Lowest level of a quantum-well structure with 200 meV barriers

In this cross-section the outer rectangles reach to infinity. The inner columns are 4, 4 and 6 nm wide, and the inner rows, from the top, 6, 3 and 4 nm high.

  1    2   [3]   4    5
  6   [7]  [8]  [9]  10
 11   12  [13] [14]  15
 16  [17] [18] [19] [20]
 21   22   23   24   25

Brackets mark the well material, with V = 0 and effective mass m = 0.1. Elsewhere V = 200 meV and m = 0.1. Bound the lowest level E of −∇·c∇ + V in the plane, where c = (38.1/m) meV·nm², and its binding energy below the continuum of the quantum wells. Where is the coarse lower bound's slack?

Bounds, including those on the binding energy, are rounded outwards (lower ones down, upper ones up). Gaps and binding energies come from the printed bounds.

In meV and nm, c = 381.0 throughout. Motion along any one column or row costs at least that line's one-dimensional lowest level ε.

line | well widths | ε ≥
column 1, 6, 11, 16, 21 | no well | 200
column 2, 7, 12, 17, 22 | 6 nm and 4 nm | 46.8
column 3, 8, 13, 18, 23 | unbounded | 0
column 4, 9, 14, 19, 24 | 13 nm | 15
column 5, 10, 15, 20, 25 | 4 nm | 77.2
row 1, 2, 3, 4, 5 | 4 nm | 77.2
row 6, 7, 8, 9, 10 | 14 nm | 13.3
row 11, 12, 13, 14, 15 | 10 nm | 22.8
row 16, 17, 18, 19, 20 | unbounded | 0
row 21, 22, 23, 24, 25 | no well | 200

The outermost lines put the continuum's edge between 77.2121 and 77.2122. With ε as the potential along the other axis, and c throughout, the adiabatic bound is E ≥ 23.9 by columns and 26.6 by rows. Hard walls around a 10×13 nm rectangle give E ≤ 381.0×269π²/16900 ≤ 59.9, already a bound state.

Hersch's method gives each shared border its own number p, and adds p∫ψ² over that border to the energy on one side and −p∫ψ² on the other, which changes nothing in total. Each rectangle then separates into intervals with these Robin coefficients at their ends (c∂ψ/∂n + pψ = 0), and E is at least the lowest rectangle's level. The table gives each interval's two coefficients and its ground state, with rounded constants and coordinates measured within the rectangle, and adds up the exact levels, each rounded down.

rectangle | x ends: ground state | y ends: ground state | level ≥
1 | (open, −179): exp(0.470x) | (−180, open): exp(−0.472y) | 200 − 84.1 − 85.1 = 30.8
2 | (179, −176): sinh(0.462x + 2.4) | (−183, open): exp(−0.480y) | 200 − 81.3 − 87.9 = 30.8
3 | (176, 137): cos(0.398x − 0.86) | (−106, open): exp(−0.278y) | 60.4 − 29.5 = 30.9
4 | (−137, 129): cosh(0.360(6−x) + 1.7) | (−213, open): exp(−0.559y) | 200 − 49.4 − 119.1 = 31.5
5 | (−129, open): exp(−0.339x) | (−218, open): exp(−0.572y) | 200 − 43.7 − 124.8 = 31.5
6 | (open, −279): exp(0.732x) | (135, 180): sin(0.308(6−y) + 0.58) | 200 − 204.4 + 36.1 = 31.7
7 | (279, −79): sinh(0.110x + 0.15) | (129, 183): sin(0.306(6−y) + 0.57) | −4.7 + 35.7 = 31.0
8 | (79, 5): cos(0.210x − 0.78) | (13, 106): cos(0.191y − 0.18) | 16.8 + 13.8 = 30.6
9 | (−5, 264): sin(0.203(6−x) + 0.29) | (−3, 213): sin(0.198(6−y) + 0.34) | 15.7 + 14.9 = 30.6
10 | (−264, open): exp(−0.693x) | (−8, 218): sin(0.190(6−y) + 0.32) | 200 − 183.0 + 13.7 = 30.7
11 | (open, −186): exp(0.488x) | (−52, −135): cosh(0.453y − 0.31) | 200 − 90.9 − 78.4 = 30.7
12 | (186, −185): sinh(0.486x + 2.9) | (−69, −129): cosh(0.457y − 0.42) | 200 − 89.9 − 79.7 = 30.4
13 | (185, −10): sin(0.248x + 0.47) | (40, −13): cos(0.137y − 0.65) | 23.4 + 7.1 = 30.5
14 | (10, 219): sin(0.220(6−x) + 0.37) | (37, 3): cos(0.180y − 0.50) | 18.5 + 12.3 = 30.8
15 | (−219, open): exp(−0.575x) | (−101, 8): cosh(0.336(3−y) + 0.063) | 200 − 125.9 − 43.0 = 31.1
16 | (open, −282): exp(0.740x) | (150, 52): cos(0.322y − 0.89) | 200 − 208.8 + 39.4 = 30.6
17 | (282, −108): sinh(0.247x + 0.35) | (253, 69): sin(0.376y + 0.52) | −23.2 + 53.8 = 30.6
18 | (108, −12): cos(0.200x − 0.96) | (261, −40): sin(0.201y + 0.29) | 15.2 + 15.3 = 30.5
19 | (12, 107): cos(0.190x − 0.16) | (262, −37): sin(0.210y + 0.30) | 13.7 + 16.8 = 30.5
20 | (−107, open): exp(−0.281x) | (243, 101): sin(0.399y + 0.56) | −30.1 + 60.7 = 30.6
21 | (open, −205): exp(0.538x) | (open, −150): exp(0.394y) | 200 − 110.4 − 59.1 = 30.5
22 | (205, −66): sinh(0.0367x + 0.068) | (open, −253): exp(0.664y) | 200 − 0.6 − 168.1 = 31.3
23 | (66, −12): cos(0.158x − 0.83) | (open, −261): exp(0.685y) | 200 + 9.5 − 178.8 = 30.7
24 | (12, 72): cos(0.170x − 0.18) | (open, −262): exp(0.688y) | 200 + 11.0 − 180.2 = 30.8
25 | (−72, open): exp(−0.189x) | (open, −243): exp(0.638y) | 200 − 13.7 − 155.0 = 31.3

Hence E ≥ 30.4, set by rectangle 12. Subdividing tightens this. Each row below uses the optimal p on its grid for the lower bound, and Rayleigh–Ritz with piecewise biquadratic functions for the upper one. Those end in exponential tails.

parts per inner side | per open side | numbers p | lower | upper | gap/binding | time
1 | 1 | 40 | 30.76 | 32.13 | 3.0% | 10 ms
2 | 2 | 180 | 31.09 | 31.39 | 0.65% | 30 ms
4 | 4 | 760 | 31.253 | 31.327 | 0.16% | 80 ms
8 | 8 | 3120 | 31.302 | 31.321 | 0.041% | 0.4 s
16 | 17 | 13284 | 31.3153 | 31.3200 | 0.010% | 2.2 s

It binds by 45.8921 to 45.8969 meV (the table divides by the first), where the adiabatic bound allows 50.7 and the certificate 46.9.

With undivided rectangles, the best p makes all 25 levels equal, and their Lagrange multipliers act as probabilities. On the best trial state the 25 inequalities have a total slack of 31.3200 − 30.76 ≈ 0.56. The shares, uncertified, are:

rectangle | multiplier | trial probability | slack
9 | 22.0% | 22.5% | 10.3%
8 | 20.7% | 20.6% | 20.1%
14 | 16.8% | 16.6% | 4.5%
13 | 11.0% | 11.2% | 5.2%
19 | 10.0% | 10.1% | 7.2%
18 | 6.0% | 6.4% | 3.1%
7 | 5.2% | 4.9% | 9.0%
3 | 2.5% | 2.0% | 5.5%
12 | 0.9% | 1.0% | 4.4%
17 | 1.0% | 1.0% | 3.4%
20 | 1.2% | 0.9% | 5.1%
4 | 0.6% | 0.7% | 12.0%
15 | 0.5% | 0.5% | 5.3%
2 | 0.3% | 0.3% | 3.2%
the other eleven together | 1.3% | 1.3% | 1.7%